A moment bootstrap for the spinless t–V model on the Kekulé honeycomb lattice at n = 1/3

Spinless fermions move on an infinite two-dimensional lattice with sites A, B, C, D, E and F in each cell. Each cell's bonds, with the far end's cell offset in brackets, are of two types:
  α (in hexagons): A–B, A–F, B–C, C–D, D–E, E–F, with t = 1, V = 3
  β (between hexagons): A–D(1,0), B–E(0,1), F–C(1,−1), with t = 0.8, V = 2.4
Each site has three bonds.

  H = Σ_bonds [−t T_ij + V n_i n_j],

with T_ij = c†_i c_j + h.c. and n_i = c†_i c_i. There are n = 1/3 fermions per site, or 2 per cell, and e is the ground-state energy per site. Which families of operators raise the lower bound on e most?

Bounds on e are rounded outwards (lower ones down, upper ones up). Gaps and percentages come from the rounded bounds.

For any operators O_a, the matrix ⟨O_a† O_b⟩ is positive semidefinite. The expectation values (moments) of a ground state averaged over the symmetries of H obey this. So the least energy of all symmetric moments that do, and that have the given density, is a lower bound, which a sum of squares certifies. Sites are named by position, so B10 is site B of cell (1,0). The equation of motion
  [c(A00), H] = −[c(B00) + c(F00)] − 0.8 c(D10) + 3 [n(B00) + n(F00)] c(A00) + 2.4 n(D10) c(A00)
suggests which O to try.

Positive density matrices on single bonds, kept throughout, give e ≥ −0.9334. At that optimum the amplitudes g = ⟨c†_i c_j⟩ around a site have Σg² = 3 × 0.333² ≈ 0.333, above Pauli's limit ⟨n⟩(1 − ⟨n⟩) = 0.333 × 0.667 ≈ 0.222. Operators are taken from windows: those of radius 0 to 4, counted in bonds, around the sites A00 B00 C00 D00 E00 hold 5, 11, 22, 34 and 51 sites. Taking as O every c_i and c†_i in the largest window gives −0.6212. With windows of radius 0, 1, 2, 3 and 4 this bound is −0.7925, −0.6693, −0.6326, −0.6262 and −0.6212.

Upper bounds come from trial states. Uncorrelated sites, filled at random, have energy 7/15. A Hartree–Fock state in a doubled cell (densities that differ by up to 0.53 on equivalent sites) gives e ≤ −0.4045. Separate strips holding 8/9 of the bonds, in matrix-product states of bond dimension 120, give e ≤ −0.4036. A gap is the distance from a lower bound to −0.4045, relative to the energy 7/15 + 0.4045 ≈ 0.8712 gained over the uncorrelated sites.

Each round now tries every remaining family and keeps the best. One-site operators fill the window of radius 4, and the others that of radius 3, which has 40 bonds. Here a pair i, j is a bond; a triple i, j, k is any three connected sites; l is two bonds from i; ñ_i = n_i − ½. Adjoints are included. The 6-site ρ is the density matrix of the sites A00 B00 E01 F01 C10 D10. A ground state also has ⟨[H, O]⟩ = 0, which is tried for number-conserving O of low degree whose equation needs no new moments. Trials above a size limit were skipped. Each entry is the rise of the rounded lower bound, in percent of the distance 0.2167 from −0.6212 to the upper bound, and 0 stands for anything under 0.05.
family | new moments at first | round 1 | round 2 | round 3
{n_i, c†_i c_j} | 244 | 0 | 0 | 0
c_i c_j | 53 | 0 | 0 | 0
ñ_i c_j | 349 | 41.2 | kept | kept
ñ_i ñ_j | 53 | 0 | 0 | 0
c_i c_j c_k | 175 | 0 | 0 | 0
c†_i c_l | 341 | 0 | 0 | 0
c_i c_l | 177 | 0 | 0 | 0
ñ_i c_l | 946 | 0 | not tried | not tried
6-site ρ | 97 | 1.9 | 3.1 | kept
⟨[H, O]⟩ = 0 | 0 | no equations | 0.1 | 0.2

In the ladder each row adds to those above it. The last columns are some uncertified means at one optimum. Sums and limits use their unrounded values.
added | moments | largest matrix | seconds for this solve alone | lower bound | gap | T_ij on α | n_i n_j on α | T_ij on β | n_i n_j on β | Σg² | Pauli's limit
bonds only | 5 | 2 | <0.1 | −0.9334 | 61% | 0.667 | 0.000 | 0.667 | 0.000 | 0.333 | 0.222
c_i | 60 | 51 | 0.1 | −0.6212 | 25% | 0.460 | 0.000 | 0.403 | 0.000 | 0.146 | 0.222
ñ_i c_j | 409 | 131 | 2 | −0.5320 | 15% | 0.428 | 0.007 | 0.352 | 0.014 | 0.123 | 0.222
6-site ρ | 489 | 131 | 2 | −0.5253 | 14% | 0.429 | 0.008 | 0.349 | 0.017 | 0.123 | 0.222
⟨[H, O]⟩ = 0 | 489 | 131 | 2 | −0.5249 | 14% | 0.427 | 0.008 | 0.353 | 0.016 | 0.122 | 0.222

From the bound −0.5249 after round 3, leaving out c_i costs 0.1727; ñ_i c_j costs 0.0921; 6-site ρ costs 0.0068; ⟨[H, O]⟩ = 0 costs 0.0004.

The gap 0.1204 of the best bound splits among the terms of H by the difference of their uncertified means:
term | coefficient per site | mean in the bound | in the best trial state | part of the gap
T_ij on α bonds | −1 | 0.4273 | 0.4320 | −0.005
n_i n_j on α bonds | 3 | 0.0080 | 0.0199 | 0.036
T_ij on β bonds | −0.4 | 0.3528 | 0.2357 | 0.047
n_i n_j on β bonds | 1.2 | 0.0163 | 0.0517 | 0.042

Result: −0.5249 ≤ e ≤ −0.4045, a gap of 14%.